Building Bazley's bound for ¹Σ⁺, ³Σ⁺ and ³Π in BHeH⁶⁺ (line with spacings R and 3R/2, R = 1 bohr)

Two electrons move in the continuum around fixed nuclei: He, B and H lie on a line in that order, with spacings R and 3R/2, where R = 1. In atomic units Ĥ = h₁ + h₂ + 1/r₁₂, with h = −∇²/2 − 2/r_He − 5/r_B − 1/r_H. Energies omit the nuclear repulsion, 10/1 + 5/1.5 + 2/2.5 ≈ 14.133. The point group is C∞v, of whose rotations about the z axis only multiples of 45° are used to sort the states. In each of the sectors ¹Σ⁺ (totally symmetric), ³Σ⁺ and ³Π (transforming like x), the levels are E₀ ≤ E₁ ≤ …, with each multiplet counted once. Which configurations carry the lower bound on E₀?

Bounds are rounded outwards (lower ones down, upper ones up). Gaps and percentages come from the printed numbers.

The states of h below −1.59 are counted by the eigenvalues above 1 of its Birman–Schwinger kernel. Expanding that in 1950 Sturmians, with a bound on the rest, shows that eigenvalue number 31 is at most 0.947, so there are only 30: 10×σ + 6×π + 3×δ + φ. Gaussian orbitals |i⟩ approximate those, and 6×σ + 3×π + δ more, marked °, allow for correlation. Bounds on their residuals prove h ≥ Σ eᵢ|i⟩⟨i| − 1.59(1 − P), where P projects on all 44. These are the main ones used below, with their radius about the centre of charge, their mean inverse distance from each kind of centre (which shows where they sit) and their e:

orbital | √⟨r²⟩ | ⟨1/r_He⟩ | ⟨1/r_B⟩ | ⟨1/r_H⟩ | e
1σ | 0.351 | 1.02 | 4.99 | 0.66 | −15.183
2σ | 0.981 | 2.29 | 1.31 | 0.46 | −7.105
1π | 0.973 | 0.90 | 1.36 | 0.58 | −5.404
3σ | 1.19 | 0.61 | 1.30 | 1.04 | −5.285
4σ | 1.4 | 1.06 | 0.96 | 0.73 | −3.837
5σ | 1.9 | 0.84 | 0.81 | 0.70 | −3.325
2π | 1.6 | 0.81 | 0.77 | 0.57 | −3.299
6σ | 2.2 | 0.58 | 0.75 | 0.71 | −2.860
3π | 2.1 | 0.53 | 0.71 | 0.49 | −2.803
9σ | 3.3 | 0.47 | 0.45 | 0.36 | −1.868
10σ | 3.7 | 0.33 | 0.43 | 0.41 | −1.683
6π | 3.6 | 0.34 | 0.43 | 0.33 | −1.682
7π° | 2.0 | 1.03 | 0.93 | 0.47 | −0.525
13σ° | 1.8 | 2.07 | 1.08 | 0.50 | −0.401
14σ° | 1.5 | 1.92 | 2.30 | 0.62 | 0.297
9π° | 0.88 | 1.06 | 2.80 | 0.64 | 1.572
16σ° | 0.73 | 1.72 | 5.99 | 0.60 | 6.758

Without repulsion a configuration has its bare energy, the sum of its e. A state with an electron outside P is only known to lie above −15.183 − 1.59 = −16.773, a ceiling on every bound from these orbitals. Bazley's projection restores part of the repulsion: by Cauchy–Schwarz, 1/r₁₂ is at least the operator that is (Q r₁₂ Q)⁻¹ on a set Q of configurations and 0 elsewhere, so that replacement lowers every level. A bound is set either by an eigenvalue of the matrix inside Q or by something left outside. Q starts from the lowest configuration. Each later step adds the lowest one outside if that holds the bound down, and otherwise the one that gains most at that step. The first few give a certificate: with their bare energies D on a diagonal and a rounded matrix M ≥ Q r₁₂ Q, completing squares in D + M⁻¹ − x leaves as many negative ones as there are eigenvalues below x. That is done with the exact M⁻¹ and shown rounded, without terms under 0.0005, and rounding M and x can leave it a little below the table's row for the same configurations. The conclusions use each table's last row, and not these short certificates.

¹Σ⁺ has 16·17/2 (σ⊗σ) + 9·10/2 (π⊗π) + 4·5/2 (δ⊗δ) + 1·2/2 (φ⊗φ) = 192 configurations. From above, 128 correlated Gaussians give −27.4010, which leaves 2.9650 to recover from bare (1σ)².

added to Q | its bare energy | bound set by | E₀ ≥ | recovered
(1σ)² | −15.183 − 15.183 = −30.366 | Q's matrix | −28.089 | 76.8%
1σ 3σ | −15.183 − 5.285 = −20.468 | Q's matrix | −28.041 | 78.4%
1σ 16σ° | −15.183 + 6.758 = −8.425 | Q's matrix | −28.009 | 79.5%
1σ 2σ | −15.183 − 7.105 = −22.288 | Q's matrix | −27.977 | 80.6%
1σ 14σ° | −15.183 + 0.297 = −14.886 | Q's matrix | −27.944 | 81.7%
1σ 6σ | −15.183 − 2.860 = −18.043 | Q's matrix | −27.907 | 82.9%
1σ 10σ | −15.183 − 1.683 = −16.866 | Q's matrix | −27.873 | 84.1%
all 192 |  | Q's matrix | −27.640 | 91.9%

For the first three, with x = −28.016:

rows of M | rows of M⁻¹, to four decimals | diagonal of D + M⁻¹ − x
0.440  −0.106  −0.059 | 2.3605  0.2323  0.2370 | 0.0105
−0.106  1.113  −0.035 | 0.2323  0.9229  0.0740 | 8.4709
−0.059  −0.035  0.622 | 0.2370  0.0740  1.6344 | 21.2254

The quadratic form is about 21.225(v₃ + 0.011v₁ + 0.003v₂)² + 8.471(v₂ + 0.027v₁)² + 0.0015v₁². Outside Q nothing is below 1σ 2σ at −22.288, so E₀ ≥ −28.016, against the table's −28.009.

³Σ⁺ has 16·15/2 (σ⊗σ) + 9·8/2 (π⊗π) + 4·3/2 (δ⊗δ) = 162 configurations. From above, 256 correlated Gaussians give −21.1982, which leaves 1.0898 to recover from bare 1σ 2σ.

added to Q | its bare energy | bound set by | E₀ ≥ | recovered
1σ 2σ | −15.183 − 7.105 = −22.288 | Q's matrix | −21.318 | 89.0%
1σ 5σ | −15.183 − 3.325 = −18.508 | Q's matrix | −21.293 | 91.3%
1σ 13σ° | −15.183 − 0.401 = −15.584 | Q's matrix | −21.286 | 91.9%
1σ 9σ | −15.183 − 1.868 = −17.051 | Q's matrix | −21.276 | 92.9%
2σ 3σ | −7.105 − 5.285 = −12.390 | Q's matrix | −21.269 | 93.5%
1σ 16σ° | −15.183 + 6.758 = −8.425 | Q's matrix | −21.265 | 93.9%
1σ 4σ | −15.183 − 3.837 = −19.020 | Q's matrix | −21.261 | 94.2%
all 162 |  | Q's matrix | −21.211 | 98.8%

For the first three, with x = −21.287:

rows of M | rows of M⁻¹, to four decimals | diagonal of D + M⁻¹ − x
1.032  −0.235  −0.092 | 1.0084  0.1418  0.0798 | 0.0074
−0.235  1.772  −0.180 | 0.1418  0.5913  0.0806 | 3.3703
−0.092  −0.180  1.482 | 0.0798  0.0806  0.6895 | 6.3925

The quadratic form is about 6.393(v₃ + 0.012v₁ + 0.013v₂)² + 3.369(v₂ + 0.042v₁)² + 0.0005v₁². Outside Q nothing is below 1σ 3σ at −20.468, so E₀ ≥ −21.287, against the table's −21.286.

³Π has 16·9 (σ⊗π) + 9·4 (π⊗δ) + 4·1 (δ⊗φ) = 184 configurations. From above, 256 correlated Gaussians give −19.4259, which leaves 1.1611 to recover from bare 1σ 1π.

added to Q | its bare energy | bound set by | E₀ ≥ | recovered
1σ 1π | −15.183 − 5.404 = −20.587 | Q's matrix | −19.572 | 87.4%
1σ 3π | −15.183 − 2.803 = −17.986 | Q's matrix | −19.539 | 90.3%
1σ 6π | −15.183 − 1.682 = −16.865 | Q's matrix | −19.530 | 91.0%
1σ 7π° | −15.183 − 0.525 = −15.708 | Q's matrix | −19.515 | 92.3%
1σ 9π° | −15.183 + 1.572 = −13.611 | Q's matrix | −19.502 | 93.4%
1π 3σ | −5.404 − 5.285 = −10.689 | Q's matrix | −19.496 | 94.0%
1π 4σ | −5.404 − 3.837 = −9.241 | Q's matrix | −19.494 | 94.1%
all 184 |  | Q's matrix | −19.444 | 98.4%

For the first three, with x = −19.531:

rows of M | rows of M⁻¹, to four decimals | diagonal of D + M⁻¹ − x
0.985  −0.285  −0.107 | 1.0718  0.1719  0.0629 | 0.0158
−0.285  1.989  −0.579 | 0.1719  0.5565  0.0999 | 2.1015
−0.107  −0.579  3.408 | 0.0629  0.0999  0.3124 | 2.9784

The quadratic form is about 2.978(v₃ + 0.021v₁ + 0.034v₂)² + 2.098(v₂ + 0.081v₁)² + 0.0007v₁². Outside Q nothing is below 1σ 2π at −18.482, so E₀ ≥ −19.531, against the table's −19.530.

Taking out of the full Q every configuration with an orbital of one symmetry lowers the bounds by:

orbitals | ¹Σ⁺ | ³Σ⁺ | ³Π
σ | 2.726 (to bare (1σ)²) | 1.077 (to bare 1σ 2σ) | 1.143 (to bare 1σ 1π)
π | 0.076 | 0.009 | 1.143 (to bare 1σ 1π)
δ | 0.002 | under 0.001 | 0.012
φ | under 0.001 | unused | under 0.001

The full bounds took 27 s. In the vector that attains each (uncertified), the slack comes from the projected repulsion and from replacing h by e. Those two parts reach from the unrounded bound up to that vector's own true energy, and so need not add up to the gap to the Gaussians' upper bound. That gap is also given relative to the ionization energy (the ion's ground energy, from a separate trial function, less this level's upper bound: −15.179 + 27.401 = 12.222 for ¹Σ⁺, −15.179 + 21.198 = 6.019 for ³Σ⁺, −15.179 + 19.425 = 4.246 for ³Π).

sector | leading weights | true − projected repulsion | ⟨h₁ + h₂⟩ − bare | gap
¹Σ⁺ | (1σ)² 0.992, 1σ 3σ 0.0023, 1σ 2σ 0.0021 | 2.8748 − 2.6344 = 0.2404 | 0.0168 | 0.2390 (2.0%)
³Σ⁺ | 1σ 2σ 0.993, 1σ 5σ 0.0036, 1σ 3σ 0.00099 | 1.0561 − 1.0483 = 0.0078 | 0.0062 | 0.0128 (0.21%)
³Π | 1σ 1π 0.983, 1σ 3π 0.012, 1σ 2π 0.0012 | 1.1024 − 1.0901 = 0.0123 | 0.0085 | 0.0181 (0.43%)